Three strictly correlated electrons in a dot of 15 squares

In the continuous plane, the density ρ is constant on unit squares, listed with their lowest corners: A (1,0) 0.05, B (2,0) 0.2, C (3,0) 0.3, D (1,1) 0.1, E (2,1) 0.3, F (3,1) 0.25, G (0,2) 0.05, H (1,2) 0.2, J (2,2) 0.3, K (3,2) 0.15, L (1,3) 0.3, M (2,3) 0.25, P (3,3) 0.1, Q (1,4) 0.3, R (2,4) 0.15. Pairs at distance d repel with w = 1/d. V is the least mean repulsion of any plan, a joint distribution of the 3 positions with density ρ.

Bounds on V are rounded outwards (lower ones down, upper ones up). Gaps come from the printed numbers.

With ∫rρ = (7.25, 7.3) and ∫r²ρ = 43.000, the mean d² of a pair is at most (43.000 − 105.853/3) ≈ 7.716, which would need a fixed centre of mass. As w is falling and convex in d², V ≥ 1.080.

A plan on cell centres becomes a continuous one, with the same distances, when all particles slide together across their cells. This one gives V ≤ 1.289:
probability | cells | d² | repulsion, rounded
0.05 | AFM | 5, 10, 5 | 0.447 + 0.316 + 0.447 = 1.210
0.1 | BJQ | 4, 17, 5 | 0.500 + 0.243 + 0.447 = 1.190
0.1 | BKL | 5, 10, 5 | 0.447 + 0.316 + 0.447 = 1.210
0.05 | CEL | 2, 13, 5 | 0.707 + 0.277 + 0.447 = 1.431
0.05 | CHM | 8, 10, 2 | 0.354 + 0.316 + 0.707 = 1.377
0.2 | CJQ | 5, 20, 5 | 0.447 + 0.224 + 0.447 = 1.118
0.1 | DFM | 4, 5, 5 | 0.500 + 0.447 + 0.447 = 1.394
0.05 | EGM | 5, 4, 5 | 0.447 + 0.500 + 0.447 = 1.394
0.05 | EHR | 2, 9, 5 | 0.707 + 0.333 + 0.447 = 1.487
0.05 | EKL | 2, 5, 5 | 0.707 + 0.447 + 0.447 = 1.601
0.1 | ELP | 5, 5, 4 | 0.447 + 0.447 + 0.500 = 1.394
0.1 | FHR | 5, 10, 5 | 0.447 + 0.316 + 0.447 = 1.210

For a lower bound, take any plan and round each coordinate up or down at random, independently and without bias, to a mesh of spacing h. That adds a variance of h²/6 on average, so if w″ ≤ κ the repulsion rises by at most κh²/6 for each pair and axis, or κh² in all. Lowering 1/d to (3c² − d²)/(2c³) for d < c makes κ = 2/c³. Whatever the plan, each cell's weight goes equally to its corners, giving node occupations m. So for any potential u on the nodes, the rounded plan costs at least the mesh bound, Σmu + min(repulsion − Σu), minimized over all their configurations. For h = 1 and c = 2.5, with an optimal u rounded:
y = 0, x = 1, 2, 3, 4: m = 0.0125, 0.0625, 0.125, 0.075; u = 0, 0.076, 0.076, 0.006
y = 1, x = 1, 2, 3, 4: m = 0.0375, 0.1625, 0.2625, 0.1375; u = 0.126, 0.267, 0.276, 0.146
y = 2, x = 0, 1, 2, 3, 4: m = 0.0125, 0.0875, 0.225, 0.25, 0.1; u = 0.044, 0.233, 0.389, 0.381, 0.205
y = 3, x = 0, 1, 2, 3, 4: m = 0.0125, 0.1375, 0.2625, 0.2, 0.0625; u = 0.044, 0.244, 0.379, 0.372, 0.177
y = 4, x = 1, 2, 3, 4: m = 0.15, 0.25, 0.125, 0.025; u = 0.151, 0.264, 0.216, 0.075
y = 5, x = 1, 2, 3: m = 0.075, 0.1125, 0.0375; u = 0, 0.056, 0.046
Rounded down, Σmu is 0.7241 and the minimum is 0.3901, with particles at (4, 0), (2, 2) and (2, 4).

Finer meshes, with upper bounds from sliding plans across cells of side h (the best of which stands for V in gap/V), give
h | nodes | c | mesh bound | κh², rounded up | V ≥ | V ≤ | gap/V | time
1 | 25 | 2.5 | 1.114 | 0.128 | 0.986 | 1.289 | 25% | 0.02 s
1/2 | 79 | 2.3 | 1.166 | 0.042 | 1.124 | 1.234 | 9.0% | 0.08 s
1/3 | 163 | 2.2 | 1.182 | 0.021 | 1.161 | 1.224 | 5.2% | 0.5 s
1/4 | 277 | 2.1 | 1.194 | 0.014 | 1.180 | 1.221 | 3.4% | 3 s

Averages over the finest plan (uncertified):
one electron in | the others' centre | nearest neighbour
A, around (1.5, 0.5) | (2.7, 2.6) | 2.4
B, around (2.5, 0.5) | (2.2, 3.2) | 2.2
C, around (3.5, 0.5) | (2.1, 3.2) | 2.3
D, around (1.5, 1.5) | (3.0, 2.6) | 2.1
E, around (2.5, 1.5) | (2.4, 3.0) | 2.1
F, around (3.5, 1.5) | (1.9, 3.0) | 2.1
G, around (0.5, 2.5) | (2.8, 2.6) | 2.4
H, around (1.5, 2.5) | (3.0, 2.7) | 2.1
J, around (2.5, 2.5) | (2.3, 2.5) | 2.1
K, around (3.5, 2.5) | (1.8, 2.2) | 2.1
L, around (1.5, 3.5) | (2.9, 1.7) | 2.1
M, around (2.5, 3.5) | (2.4, 1.7) | 2.1
P, around (3.5, 3.5) | (1.9, 2.3) | 2.2
Q, around (1.5, 4.5) | (2.8, 1.6) | 2.2
R, around (2.5, 4.5) | (2.5, 1.9) | 2.3